Weighted Anderson clusters for the spin-½ Heisenberg isosceles triangular tube

Each cell n ∈ ℤ has spins aₙ, bₙ and cₙ of length ½ (ħ = 1), and

H = Σₙ [aₙ·aₙ₊₁ + bₙ·bₙ₊₁ + cₙ·cₙ₊₁ + 0.75 (aₙ·bₙ + bₙ·cₙ) + 0.25 aₙ·cₙ].

Bound the ground-state energy per cell, e, by sharing each coupling among its copies in a finite cluster, equally and then optimally.

Gaps come from the printed, rounded bounds.

If the translates of K add up to H, then e is at least K's lowest level. All bounds are verified and rounded outwards. On the consecutive sites a₁, b₁, c₁, a₂, b₂, c₂ (written a₁…c₂), equal shares give

K = a₁·a₂ + b₁·b₂ + c₁·c₂ + (3/8) (a₁·b₁ + a₂·b₂ + b₁·c₁ + b₂·c₂) + (1/8) (a₁·c₁ + a₂·c₂).

The sectors of K begin at −2.368 for total spin 0 (5 multiplets), −1.518 for 1 (9), −0.375 for 2 (5) and 1.1875 for 3 (1). So e ≥ −2.368.

On c₁…a₄, equal shares give

K = (1/2) (a₂·a₃ + a₃·a₄ + c₁·c₂ + c₂·c₃) + b₂·b₃ + (3/8) (a₂·b₂ + a₃·b₃ + b₂·c₂ + b₃·c₃) + (1/8) (a₂·c₂ + a₃·c₃).

The sectors of K begin at −1.905 for total spin 0 (14 multiplets), −1.882 for 1 (28), −1.167 for 2 (20), −0.300 for 3 (7) and 1.1875 for 4 (1). So e ≥ −1.905.

The lowest multiplet has ⟨a₂·a₃⟩ = −0.464 and ⟨a₃·a₄⟩ = −0.501; ⟨c₁·c₂⟩ = −0.501 and ⟨c₂·c₃⟩ = −0.464; ⟨a₂·b₂⟩ = −0.31 and ⟨a₃·b₃⟩ = −0.20; ⟨b₂·c₂⟩ = −0.20 and ⟨b₃·c₃⟩ = −0.31. To first order, moving part of a positive coupling to a copy with a higher mean raises the level. Optimizing and rounding gives

K = 0.5 a₂·a₃ + 0.5 a₃·a₄ + b₂·b₃ + 0.5 c₁·c₂ + 0.5 c₂·c₃ + 0.25 a₂·b₂ + 0.5 a₃·b₃ + 0.5 b₂·c₂ + 0.25 b₃·c₃ + 0.125 a₂·c₂ + 0.125 a₃·c₃.

The sectors of K begin at −1.8864 for total spin 0, −1.884 for 1, −1.249 for 2, −0.322 for 3 and 1.1875 for 4. So e ≥ −1.887. This cluster's −1.885 in the table below uses the shares before rounding.

Matrix-product states of bond dimension χ give e ≤ −1.265 (χ = 2), −1.472 (χ = 4), −1.566 (χ = 8), −1.583 (χ = 16), −1.590 (χ = 32) and −1.591 (χ = 48). For 12 of the 25 clusters tried, picked by their results, the table has the lower bound with equal shares, that level's total spin, and the bound with optimized shares. A gap is the distance to −1.591 as a fraction of |e| ≈ 1.591.

cluster | spins | states | equal shares | total spin | gap | optimized | gap | time
a₁…c₂ | 6 | 64 | −2.368 | 0 | 49% | −2.368 | 49% | 0.01 s
a₁…a₃ | 7 | 128 | −2.128 | ½ | 34% | −2.126 | 34% | 0.02 s
c₁…a₄ | 8 | 256 | −1.905 | 0 | 20% | −1.885 | 18% | 0.03 s
a₁…c₃ | 9 | 512 | −1.816 | ½ | 14% | −1.732 | 8.9% | 0.04 s
a₁…a₄ | 10 | 1024 | −1.833 | 0 | 15% | −1.724 | 8.4% | 0.2 s
a₁…b₄ | 11 | 2048 | −1.787 | ½ | 12% | −1.705 | 7.2% | 0.3 s
b₁…c₄ | 11 | 2048 | −1.787 | ½ | 12% | −1.705 | 7.2% | 0.3 s
c₁…a₅ | 11 | 2048 | −1.787 | ½ | 12% | −1.711 | 7.5% | 0.3 s
a₁…c₄ | 12 | 4096 | −1.810 | 0 | 14% | −1.698 | 6.7% | 2 s
a₁…a₅ | 13 | 8192 | −1.758 | ½ | 10% | −1.675 | 5.3% | 1 s
b₁…c₅ | 14 | 16384 | −1.767 | 0 | 11% | −1.662 | 4.5% | 6 s
a₁…b₅ | 14 | 16384 | −1.767 | 0 | 11% | −1.662 | 4.5% | 5 s

So −1.662 ≤ e ≤ −1.591. The lower bound comes from the row b₁…c₅, by a separate certificate that is not printed. Optimized, a₁…c₃ already beats the −1.758 of 13 spins with equal shares. On b₁…c₄ optimizing gains 0.082. With the rest kept equal, reweighting aₙ·aₙ₊₁, bₙ·bₙ₊₁ and cₙ·cₙ₊₁ alone recovers 25% of the unrounded gain; aₙ·bₙ and bₙ·cₙ alone, 30%; aₙ·cₙ alone, 7% (separate gains need not add up).

On a₁…b₅, the rounded shares below, listed from left to right, prove e ≥ −1.665. This cluster's −1.662 in the table above uses the shares before rounding. At the optimum, some state of the lowest level gives all copies of a term one mean. The means are uncertified.

term | copies' means at equal shares | new shares | common mean at the optimum | trial state
aₙ·aₙ₊₁ | −0.56, −0.35, −0.41, −0.49 | 0.17, 0.38, 0.34, 0.11 | −0.424 | −0.404
bₙ·bₙ₊₁ | −0.48, −0.34, −0.38, −0.46 | 0.17, 0.37, 0.34, 0.12 | −0.387 | −0.361
cₙ·cₙ₊₁ | −0.59, −0.28, −0.60 | 0.21, 0.5, 0.29 | −0.457 | −0.404
aₙ·bₙ | −0.32, −0.23, −0.33, −0.25, −0.44 | 0, 0.26, 0.34, 0.19, −0.04 | −0.300 | −0.303
bₙ·cₙ | −0.30, −0.25, −0.23, −0.24 | 0.01, 0.27, 0.35, 0.12 | −0.257 | −0.303
aₙ·cₙ | 0.09, 0.06, 0.09, 0.08 | 0.09, 0.01, 0.06, 0.09 | 0.096 | 0.126

Periodic rings have the uncertified energies per cell −1.2120 for 3 cells (above [−1.662, −1.591]), −1.6976 for 4 (below) and −1.4704 for 5 (above).

With coupling J on aₙ·cₙ, the cluster c₁…a₄ has these rounded best shares. The upper bounds use χ ≤ 16.

J | equal-share bound | shares of aₙ·aₙ₊₁ | cₙ·cₙ₊₁ | aₙ·bₙ | bₙ·cₙ | aₙ·cₙ | e ≥ | e ≤
0.125 | −1.927 | 0.5, 0.5 | 0.5, 0.5 | 0.2, 0.55 | 0.6, 0.15 | 0.0625, 0.0625 | −1.906 | −1.600
0.375 | −1.891 | 0.49, 0.51 | 0.51, 0.49 | 0.37, 0.38 | 0.38, 0.37 | 0.1875, 0.1875 | −1.890 | −1.568
0.5 | −1.905 | 0.49, 0.51 | 0.51, 0.49 | 0.37, 0.38 | 0.38, 0.37 | 0.25, 0.25 | −1.905 | −1.557
0.75 | −1.952 | 0.5, 0.5 | 0.5, 0.5 | 0.375, 0.375 | 0.375, 0.375 | 0.375, 0.375 | −1.952 | −1.559